Freezing one spin at a time: a lower bound for a C₁₂H₁₀ dianion with one square and one hexagon in the Hubbard model

The neutral parent is C₁₂H₁₀, with the SMILES C=C1C=CC(C2=CC=C2)=CC1=C. Its 12 carbons, numbered in that order, have one π orbital each, and the 13 bonds are 1–2–…–9, 10–11–12, 2–11, 5–10 and 6–9. The Hamiltonian is H = −t Σ hᵢⱼ + U Σ nᵢ↑nᵢ↓, where hᵢⱼ = Σσ (c†ᵢσ cⱼσ + h.c.) hops along a bond. Here t = 1 and U = 3, so energies are in units of t.

We bound E₀, the lowest energy of this finite lattice model with 14 π electrons, from below using only 12×12 matrices.

Bounds are rounded outwards (lower ones down, upper ones up), unless marked “about”. Gaps and percentages come from the printed numbers.

The Hückel levels are ±2.358, ±2.029, ±1.321, ±1.199, ±0.373 and 0 (twice), so 14 free electrons close a shell below a gap of 0.373. Minimizing the one-body part and the interaction separately gives about −8.56. From above, the best determinant found, which breaks spin symmetry with |n↑ − n↓| up to 0.72, gives −2.703 and a Lanczos vector of spin 0 over 627,264 determinants gives E₀ ≤ −3.829, a correlation energy of 1.126.

Every multiplet has a state with seven electrons of each spin. Write H = H↑ + H↓, where H↑ has the up spins' one-body terms and half of the interaction. The down electrons don't move in H↑ (a Falicov–Kimball model), so its minimum is found by freezing them on seven atoms, raising those by 1.5, and filling the lowest seven levels. H↓ has the same minimum. There are 792 patterns, in 582 symmetry classes, and all were bounded in interval arithmetic in 0.05 s. These are the lowest eight and the highest two. A bond is cut if just one of its ends holds a frozen electron.

frozen on | equivalent patterns | bonds cut | moving electrons there | energy ≥
{2, 3, 4, 5, 6, 8, 11} | 1 | 8 | 2.74 | −2.5581
{2, 4, 5, 6, 8, 10, 11} | 1 | 8 | 2.71 | −2.5484
{2, 3, 4, 6, 8, 10, 11} | 1 | 9 | 2.74 | −2.4984
{2, 3, 5, 6, 8, 10, 11} | 1 | 8 | 2.72 | −2.4922
{1, 2, 3, 4, 5, 8, 11} | 1 | 6 | 2.83 | −2.4922
{2, 3, 4, 5, 6, 8, 10} | 1 | 7 | 2.73 | −2.4768
{1, 2, 4, 5, 6, 8, 11} | 1 | 9 | 2.81 | −2.4639
{1, 2, 3, 5, 6, 8, 11} | 1 | 9 | 2.84 | −2.4619
{6, 7, 8, 9, 10, 11, 12} | 1 | 3 | not unique | −1.5159
{1, 6, 7, 8, 9, 10, 12} | 1 | 5 | not unique | −1.4304

With {2, 3, 4, 5, 6, 8, 11} frozen, the filled levels are −1.512, −1.219, −0.591, −0.328, 0, 0.258 and 0.834, and the next is 1.490. Before rounding, the filled levels add up to the table's first energy, so E₀ ≥ 2×(−2.5581) = −5.1162. That closes 73% of the distance from −8.56 to the upper bound and leaves 114% of the correlation energy.

Nothing yet makes the frozen and the moving electrons share one density, as the two spins do at Sᶻ = 0 in any multiplet. Adding Σ wᵢ(nᵢ↑ − nᵢ↓) to H↑ and subtracting it from H↓ leaves H unchanged, and keeps the halves mirror images. A moving electron now pays wᵢ and a frozen one −wᵢ. The table gives mean densities per spin and atom for the pattern above, each rounded on its own, and tuned values of w, with w₁ = 0.

equivalent atoms | frozen | moving | trial state | w
1 | 0 | 0.89 | 0.59 | 0
2 | 1 | 0.41 | 0.57 | −0.16
3 | 1 | 0.50 | 0.58 | −0.11
4 | 1 | 0.43 | 0.58 | −0.12
5 | 1 | 0.48 | 0.57 | −0.17
6 | 1 | 0.33 | 0.63 | −0.05
7, 9 | 0 | 0.84 | 0.53 | 0.01
8 | 1 | 0.24 | 0.59 | −0.02
10 | 0 | 0.80 | 0.62 | −0.07
11 | 1 | 0.35 | 0.58 | −0.18
12 | 0 | 0.89 | 0.63 | 0.02

lowest patterns now | bonds cut | filled levels' sum ≥ | Σw over the pattern | energy ≥
{2, 5, 7, 8, 9, 11, 12} | 8 | −2.6950 | −0.49 | −2.2050
{1, 3, 5, 6, 7, 8, 12} | 8 | −2.5197 | −0.32 | −2.1997
{1, 2, 4, 6, 8, 11, 12} | 9 | −2.7096 | −0.51 | −2.1996
{1, 3, 5, 6, 8, 11, 12} | 11 | −2.7094 | −0.51 | −2.1994
{1, 2, 4, 6, 7, 8, 12} | 8 | −2.5186 | −0.32 | −2.1986
{1, 2, 3, 5, 6, 8, 12} | 9 | −2.6882 | −0.49 | −2.1982

So E₀ ≥ 2×(−2.2050) = −4.4100, and the gap shrinks by 55%, to 52% of the correlation energy. For other U and electron numbers N the same steps give:

U | N | a lowest pattern at w = 0 | bonds cut | E₀ ≥ | with tuned w | E₀ ≤ (determinant)
−4 | 14 | {1, 3, 5, 7, 9, 11, 12} | 12 | −35.760 | −35.627 | −33.495
0.5 | 14 | {1, 2, 3, 4, 5, 8, 11} | 6 | −12.792 | −12.559 | −12.469
2 | 14 | {2, 3, 4, 5, 6, 8, 11} | 8 | −7.956 | −7.372 | −6.369
4 | 14 | {2, 4, 5, 6, 8, 10, 11} | 8 | −2.466 | −1.666 | 0.513
8 | 14 | {2, 4, 5, 6, 8, 10, 11} | 8 | 7.085 | 7.876 | 10.735
16 | 14 | {2, 4, 5, 6, 10, 11, 12} | 5 | 24.159 | 24.625 | 27.509
3 | 12 | {1, 3, 5, 7, 9, 11} | 13 | −9.318 | −9.318 | −7.303
3 | 16 | {2, 3, 4, 5, 6, 7, 10, 11} | 4 | −0.112 | 0.941 | 2.312